Which of these lower bounds are real? 7 electrons in 6 orbitals of the radical cation of N-methylacetamide with its C3–C4 bond stretched to 3.10 Å

C₃H₇NO⁺, the radical cation of N-methylacetamide (SMILES CNC(C)=O, with its heavy atoms numbered from the left), with its C3–C4 bond stretched from 1.51 to 3.10 Å. Bond lengths in Å: C3–O 1.20; C4–H12 1.09. We keep 7 electrons in 6 delocalized ROHF/6-31G* orbitals of the doublet, named by their main parts, and freeze the other 32. Filled in the mean field: 1 = sp(O), 2 = π(C3–O) + σ(C4–H12), 3 = π(C3–O) − σ(C4–H12). Half filled: 4 = sp(C4). Empty: 5 = π*(C3–O), 6 = σ*(C4–H12).
H = Σ h_pq E_pq + ½ Σ (pq|rs) (E_pq E_rs − δ_qr E_ps), where E_pq = a†_p↑ a_q↑ + a†_p↓ a_q↓. It is defined by these rounded integrals, in millihartree, with h_pq = h_qp and (pq|rs) = (qp|rs) = (rs|pq). Any others are small, and are set to zero.
h11 = −3557, h22 = −2814, h33 = −2659, h44 = −2120, h55 = −2455, h66 = −1554, h12 = −24, h13 = −17, h14 = −5, h15 = −4, h23 = −262, h24 = 67, h25 = 284, h26 = −71, h34 = 104, h35 = 190, h36 = 101, h45 = −144, h46 = −23, h56 = −5
(11|11) = 901, (11|22) = 416, (11|33) = 286, (11|44) = 168, (11|55) = 478, (11|66) = 117, (22|22) = 396, (22|33) = 372, (22|44) = 282, (22|55) = 398, (22|66) = 316, (33|33) = 427, (33|44) = 345, (33|55) = 304, (33|66) = 456, (44|44) = 498, (44|55) = 249, (44|66) = 417, (55|55) = 529, (55|66) = 179, (66|66) = 633
(12|12) = 41, (13|13) = 23, (14|14) = 4, (15|15) = 52, (23|23) = 233, (24|24) = 23, (25|25) = 96, (26|26) = 54, (34|34) = 25, (35|35) = 57, (36|36) = 98, (45|45) = 50, (46|46) = 25, (56|56) = 4
(11|12) = 19, (11|13) = 13, (11|14) = 7, (11|15) = 19, (11|23) = 224, (11|24) = −51, (11|25) = −154, (11|26) = 3, (11|34) = −45, (11|35) = −112, (11|36) = −8, (11|45) = 91, (11|56) = 8, (22|12) = 2, (22|15) = −4, (22|23) = 43, (22|24) = −16, (22|25) = −34, (22|26) = 6, (22|34) = −13, (22|35) = −23, (22|36) = −7, (22|45) = 26, (22|46) = 8, (33|15) = −4, (33|23) = −93, (33|24) = −8, (33|25) = −12, (33|26) = 5, (33|34) = 2, (33|35) = −9, (33|36) = −6, (33|45) = −23, (33|46) = 15, (33|56) = −7, (44|14) = −3, (44|15) = −8, (44|23) = −110, (44|24) = 31, (44|25) = 13, (44|26) = 52, (44|34) = −12, (44|35) = 24, (44|36) = −70, (44|45) = −83, (44|46) = −7, (44|56) = −3, (55|15) = −10, (55|23) = 162, (55|25) = 7, (55|26) = 15, (55|34) = −17, (55|35) = 11, (55|36) = −15, (55|45) = 73, (55|56) = 10, (66|14) = −2, (66|15) = −5, (66|23) = −238, (66|24) = −2, (66|25) = 16, (66|26) = −10, (66|34) = 24, (66|35) = 7, (66|36) = 13, (66|45) = −84, (66|46) = 16, (66|56) = −13
(12|13) = 30, (12|14) = −12, (12|15) = −39, (12|25) = −7, (12|35) = −5, (13|14) = −9, (13|15) = −30, (13|25) = −5, (13|35) = −4, (14|15) = 15, (14|25) = −3, (14|35) = −3, (15|24) = −4, (15|25) = −12, (15|34) = −2, (15|35) = −9, (23|24) = −14, (23|25) = −36, (23|26) = 2, (23|34) = −24, (23|35) = −24, (23|45) = 84, (23|46) = −12, (23|56) = 12, (24|25) = 24, (24|26) = 10, (24|34) = −10, (24|35) = 27, (24|36) = −12, (24|45) = −10, (24|46) = 9, (24|56) = −4, (25|34) = 24, (25|35) = 70, (25|36) = 5, (25|45) = −5, (25|46) = −3, (25|56) = 2, (26|34) = −9, (26|35) = 7, (26|36) = −73, (26|45) = −15, (26|46) = −13, (26|56) = 4, (34|35) = 7, (34|36) = 13, (34|46) = −12, (34|56) = 4, (35|36) = −6, (35|45) = −7, (35|46) = 4, (36|45) = 20, (36|46) = 17, (36|56) = −5, (45|46) = 2, (45|56) = 3, (46|56) = −9

Several shortcuts offer a lower bound on the lowest doublet level without proving a gap. The aim is to refute each with a trial state, or else to prove it properly. The exact low levels and their states were computed first, by diagonalization. No proof relies on them, but they were used to pose the problem, and help to choose where to start and when to stop. A ket such as |2u2du0⟩ is the normalized, spin-adapted configuration with those occupations n1, n2, …, where u and d are single electrons that raise and lower the running spin by ½ (Condon–Shortley phases, creators in orbital order). Numbers are shown rounded, so 0.00 need not be exactly zero, and bounds are rounded outwards. Any number whose inputs aren't all shown comes from unrounded values, and a list of the lowest or largest may stop within a tie.

Setting up
E₁ ≤ E₂ ≤ … are the levels of H on the 210 doublet configurations of 7 electrons.
Measure energies from ⟨222u00|H|222u00⟩ = −13216. The mean field of |222u00⟩, F_pq = h_pq + Σ_r n_r [(pq|rr) − ½(pr|rq)], has F11 = −1150, F22 = −845.5, F33 = −839.5, F44 = −333, F55 = −76, F66 = 476.5, F24 = −15.5 and F45 = −43.5, with the rest at most 7 in size.
The lowest diagonal energies:
  |222u00⟩ at 0
  ⟨2220u0|H|2220u0⟩ = F55 − F44 + ½(44|44) − (44|55) + ½(45|45) = −76 + 333 + ½·498 − 249 + ½·50 = 282 (sp(C4) → π*)
  ⟨22u200|H|22u200⟩ = F44 − F33 + ½(44|44) − (33|44) + ½(34|34) = −333 + 839.5 + ½·498 − 345 + ½·25 = 423
  ⟨2u2du0|H|2u2du0⟩ = F55 − F22 − (22|55) + 1.5(24|24) + ½(25|25) = −76 + 845.5 − 398 + 1.5·23 + ½·96 = 454
  |2u2200⟩ at 491, |22udu0⟩ at 525.5

A trial state for E₁
Let ψ be the normalized lowest state in a trial space of selected configurations, with the mean μ (an upper bound), the residual r = (H − μ)ψ and the variance σ² = |r|². Select |222u00⟩ and |2udu02⟩. Their matrix's lower triangle:
  |222u00⟩: 0
  |2udu02⟩: 103.2, 2484
Then μ = −4.28 and σ² = 50400. Here ψ = 1.00|222u00⟩ − 0.04|2udu02⟩. The trial space holds the lowest configuration and the one that couples to it most. It was picked from eight simple trial spaces, favouring those for which the exact level shows that shortcuts fail. If the first level is E and the second is at least β > μ, then ⟨(H − E)(H − β)⟩ ≥ 0 gives Temple's bound E ≥ μ − σ²/(β − μ), whose last term is the loss.

The shortcuts (none of them proved, with Δ = H_ff − μ)
  (a) Temple's formula with the second Ritz value: β = 2488.3 gives −4.3 − 50400/2493 = −24.5
  (b) Temple's formula with the second diagonal energy: β = 282 gives −4.3 − 50420/286.3 = −180.4
  (c) Weinstein's μ − σ, as some level lies within σ of μ: −4.3 − √50400 = −228.8
  (d) Second order, doubled for safety, μ − 2 Σ r²/Δ: −4.3 − 2(96²/1068 + 99²/1420 + 116²/2068 + …) = −70.8

What could they have missed?
A configuration with coupling r that lies Δ higher should lower a state by the gain √(Δ²/4 + r²) − Δ/2. The gains for ψ add up to 33, as if its residual lay 50400/33 = 1500 above μ, so any β much above 1500 is suspect. But the residual can't warn of a state that ψ barely couples to. Each low configuration, less the gains from those above it:
  |222u00⟩: 0 − 34 = −34, with 1.00 in ψ
  |2220u0⟩: 282 − 38 = 244, with r = −2.0
  |22u200⟩: 423 − 257 = 166, with r = −0.62
  |2u2du0⟩: 454 − 258 = 196, with r = −9.8

To second order, E₁ ≈ −37. So try to prove E₁ > −228.8, which takes a lower bound on E₁.

A lower bound on E₁
The bootstrap bounds an operator from below by writing it, at fixed electron number and spin, as a constant plus spin-summed squares |O|² = O†O of combinations of aa, a†a† or a†a (the P, Q and G conditions). Its certificates are checked exactly but not printed. The bootstrap of H itself gives E₁ ≥ −50.9. Below, S_pq = ½ a†_p σ a_q is a spin density and P†_pq creates a normalized singlet pair. In |222u00⟩ the squares add up to 50.9, with 11 from densities, 20 from spin densities, 15 from hole pairs and the rest from electron pairs. That includes 13 from 159|P†_23 + 0.9P†_22 + 0.9P†_11 + 0.5P†_33 + 0.3P†_55 + …|² and 12 from 119|S_25 + 0.7S_35 − 0.6S_11 − 0.5S_22 − 0.2S_52 + …|².

Hence E₁ ≥ −50.9, which is above −70.8. So (b), (c) and (d) are true.

To second order, E₁ ≈ −37. So try to prove E₁ < −24.5, which takes an upper bound on E₁.

Improving the trial state for E₁
Each addition cancels its share of σ², but brings new residuals.
Candidates to add:
  |220u02⟩: r = 0.999·98 + 0.041·437 = 116, Δ = 2068, gain 6.5, share 27%
  |2udu20⟩: r = −0.999·99 − 0.041·4 = −99, Δ = 1420, gain 6.9, share 19%
  |202u20⟩: r = 0.999·96 = 95.9, Δ = 1068, gain 8.5, share 18%
  |202u02⟩: r = 0.999·54 + 0.041·629 = 80, Δ = 2521, gain 2.5, share 13%
This step's goal is to bring the upper bound on E₁ below −24.6. Steps of fewer configurations were tried first, but the best of each size falls short of that. Add |220u02⟩, |2udu20⟩ and |202u20⟩, the best three of these for μ. Then μ = −30.85 and σ² = 21200.

Hence E₁ ≤ −30.8, which is below −24.5. So (a) is false. From here, aim for a window of at most 20 on E₁.

Improving the trial state for E₁
Candidates to add:
  |220u20⟩: r = 74.7, Δ = 1412, gain 3.9, share 26%
  |2ud2u0⟩: r = 46.4, Δ = 1156, gain 1.9, share 10%
  |202u02⟩: r = 71, Δ = 2548, gain 2.0, share 24%
Add |220u20⟩, the best one of these for μ. Then μ = −35.37 and σ² = 16400. Instead, |2ud2u0⟩ gives μ = −32.7, σ² = 19800; |202u02⟩ gives μ = −33.0, σ² = 16200.

Result
So E₁ lies in [−50.9, −35.3], a window of 15.6.
  (a) −24.5: false, by at least 10
  (b) −180.4: true, with at least 129 to spare
  (c) −228.8: true, with at least 177 to spare
  (d) −70.8: true, with at least 19 to spare
Diagonalization gives E₁ = −47.42 and E₂ = 159 (computed). So (b) reached a true bound from a false β.

A second case: 7 electrons in 6 orbitals of the radical cation of N-methylacetamide with its C3–C4 bond stretched to 2.55 Å

C₃H₇NO⁺, the radical cation of N-methylacetamide (SMILES CNC(C)=O, with its heavy atoms numbered from the left), with its C3–C4 bond stretched from 1.51 to 2.55 Å. Bond lengths in Å: C3–O 1.20; C4–H12 1.09. We keep 7 electrons in 6 localized ROHF/6-31G* orbitals of the doublet, and freeze the other 32. Filled in the mean field: 1 = sp(O), 2 = π(C3–O), 3 = σ(C4–H12). Half filled: 4 = sp(C3) + sp(C4) − p(O). Empty: 5 = σ*(C4–C3–O), 6 = σ*(C4–H12).
Now H has these integrals:
h11 = −3631, h22 = −3106, h33 = −2561, h44 = −2400, h55 = −2423, h66 = −1637, h12 = 14, h14 = 10, h15 = −9, h16 = −1, h23 = −5, h24 = 245, h25 = −243, h26 = −16, h34 = −41, h35 = −32, h36 = −123, h45 = 218, h56 = −56
(11|11) = 900, (11|22) = 577, (11|33) = 134, (11|44) = 278, (11|55) = 363, (11|66) = 132, (22|22) = 582, (22|33) = 166, (22|44) = 316, (22|55) = 419, (22|66) = 162, (33|33) = 704, (33|44) = 356, (33|55) = 303, (33|66) = 638, (44|44) = 397, (44|55) = 385, (44|66) = 341, (55|55) = 448, (55|66) = 292, (66|66) = 636
(12|12) = 61, (14|14) = 19, (15|15) = 30, (24|24) = 69, (25|25) = 103, (34|34) = 25, (35|35) = 16, (36|36) = 153, (45|45) = 135, (46|46) = 17, (56|56) = 12
(11|12) = 8, (11|15) = −6, (11|24) = −150, (11|25) = 141, (11|26) = 8, (11|34) = 8, (11|36) = 10, (11|45) = −146, (11|46) = −9, (11|56) = 8, (22|12) = −7, (22|24) = −85, (22|25) = 43, (22|26) = 4, (22|34) = 12, (22|35) = 5, (22|36) = 16, (22|45) = −138, (22|46) = −9, (22|56) = 8, (33|15) = 5, (33|24) = 42, (33|25) = −6, (33|34) = −18, (33|36) = 10, (33|45) = 136, (33|46) = 25, (44|14) = −4, (44|15) = 6, (44|24) = 25, (44|25) = −10, (44|34) = 21, (44|35) = 15, (44|36) = 65, (44|45) = 51, (55|14) = −5, (55|15) = 9, (55|24) = 12, (55|25) = −37, (55|34) = 17, (55|35) = 11, (55|36) = 57, (55|45) = −27, (55|46) = −7, (66|12) = 4, (66|15) = 5, (66|24) = 40, (66|25) = −5, (66|34) = −22, (66|35) = −4, (66|36) = −23, (66|45) = 130, (66|46) = 22, (66|56) = −4
(12|14) = −32, (12|15) = 40, (14|15) = −24, (14|25) = 4, (15|24) = 6, (15|25) = −7, (24|25) = −72, (24|26) = −4, (24|34) = 4, (24|36) = 9, (24|45) = 39, (25|26) = 4, (34|35) = 19, (34|36) = 19, (34|46) = 10, (34|56) = 11, (35|36) = 9, (35|45) = 5, (35|46) = 10, (35|56) = 10, (36|45) = 41, (36|46) = −18, (36|56) = −8, (45|56) = −8, (46|56) = 13

Several shortcuts offer a lower bound on the lowest doublet level without proving a gap. The aim is to refute each with a trial state, or else to prove it properly. Again the exact levels and states were used to pose the problem, and help to choose where to start and when to stop.

Setting up
E₁ ≤ E₂ ≤ … are the levels of H on the 210 doublet configurations of 7 electrons.
Measure energies from ⟨222u00|H|222u00⟩ = −13637. The mean field of |222u00⟩ has F11 = −1101.5, F22 = −817.5, F33 = −913.5, F44 = −414.5, F55 = −84.5, F66 = 406.5, F12 = 15, F14 = 8, F24 = −11.5, F34 = −8.5, F45 = 24.5 and F56 = −37, with the rest at most 7 in size.
The lowest diagonal energies:
  |222u00⟩ at 0
  ⟨2220u0|H|2220u0⟩ = F55 − F44 + ½(44|44) − (44|55) + ½(45|45) = −84.5 + 414.5 + ½·397 − 385 + ½·135 = 211
  ⟨2u2200|H|2u2200⟩ = F44 − F22 + ½(44|44) − (22|44) + ½(24|24) = −414.5 + 817.5 + ½·397 − 316 + ½·69 = 320
  ⟨22u200|H|22u200⟩ = F44 − F33 + ½(44|44) − (33|44) + ½(34|34) = −414.5 + 913.5 + ½·397 − 356 + ½·25 = 354
  |2u2du0⟩ at 469, |2u2ud0⟩ at 569

A trial state for E₁
Select |222u00⟩ and |220u02⟩. Their matrix's lower triangle:
  |222u00⟩: 0
  |220u02⟩: 153, 1734
Then μ = −13.397 and σ² = 24200. Here ψ = 1.00|222u00⟩ − 0.09|220u02⟩. The trial space holds the lowest configuration and the one that couples to it most. It was picked from eight simple trial spaces, favouring those for which the exact level shows that shortcuts fail.

The shortcuts (none of them proved, with Δ = H_ff − μ)
  (a) Temple's formula with the second Ritz value: β = 1747.4 gives −13.4 − 24200/1761 = −27.1
  (b) Temple's formula with the second diagonal energy: β = 211 gives −13.4 − 24210/224.4 = −121.3
  (c) Weinstein's μ − σ, as some level lies within σ of μ: −13.4 − √24200 = −169.0
  (d) Second order, doubled for safety, μ − 2 Σ r²/Δ: −13.4 − 2(103²/1039 + 72²/949 + 41²/482 + …) = −63.0
  (e) The line through the lowest configuration's and ψ's variance and mean, at zero variance: −13.4·47900/(47900 − 24200) = −27.1

What could they have missed?
The gains for ψ add up to 25, as if its residual lay 24200/24.6 = 980 above μ, so any β much above 970 is suspect. Each low configuration, less the gains from those above it:
  |222u00⟩: 0 − 39 = −39, with 1.00 in ψ
  |2220u0⟩: 211 − 50 = 161, with r = −1.0
  |2u2200⟩: 320 − 278 = 42, with r = −1.0
  |22u200⟩: 354 − 97 = 257, with r = −3.6

To second order, E₁ ≈ −38. So try to prove E₁ > −169, which takes a lower bound on E₁.

A lower bound on E₁
The bootstrap of H itself gives E₁ ≥ −51.3. In |222u00⟩ the squares add up to 51.3, with 14 from densities, 16 from spin densities, 16 from hole pairs and the rest from electron pairs. That includes 12 from 355|P†_22 + 0.5P†_11 − 0.4P†_24 + 0.3P†_25 − 0.2P†_45 + …|² and 11 from 159|S_25 + 0.3S_22 − 0.3S_24 − 0.2S_15 − 0.2S_52 + …|².

Hence E₁ ≥ −51.3, which is above −63. So (b), (c) and (d) are true.

To second order, E₁ ≈ −38. So try to prove E₁ < −27.1, which takes an upper bound on E₁.

Improving the trial state for E₁
Candidates to add:
  |22u0ud⟩: r = −0.996·50 + 0.087·37 = −47, Δ = 1142, gain 1.9, share 9%
  |2u2du0⟩: r = 0.9962·41.01 = 40.9, Δ = 482, gain 3.4, share 7%
  |2022u0⟩: r = 0.996·72 = 72, Δ = 949, gain 5.4, share 21%
  |202u20⟩ (π² → σ*(C4–C3–O)²): r = 0.996·103 = 102.6, Δ = 1039, gain 10, share 43.5%
This step's goal is to bring the upper bound on E₁ below −27.2. Steps of one configuration were tried first, but the best falls short of that. Add |2022u0⟩ and |202u20⟩, the best two of these for μ. Then μ = −32.89 and σ² = 9190.

Hence E₁ ≤ −32.8, which is below −27.1. So (a) and (e) are false.

Result
So E₁ lies in [−51.3, −32.8], a window of 18.5.
  (a) −27.14: false, by at least 5.6
  (b) −121.27: true, with at least 69 to spare
  (c) −169.0: true, with at least 117 to spare
  (d) −63.0: true, with at least 11 to spare
  (e) −27.1: false, by at least 5.7
Diagonalization gives E₁ = −44.57 and E₂ = 106 (computed). So (b) reached a true bound from a false β.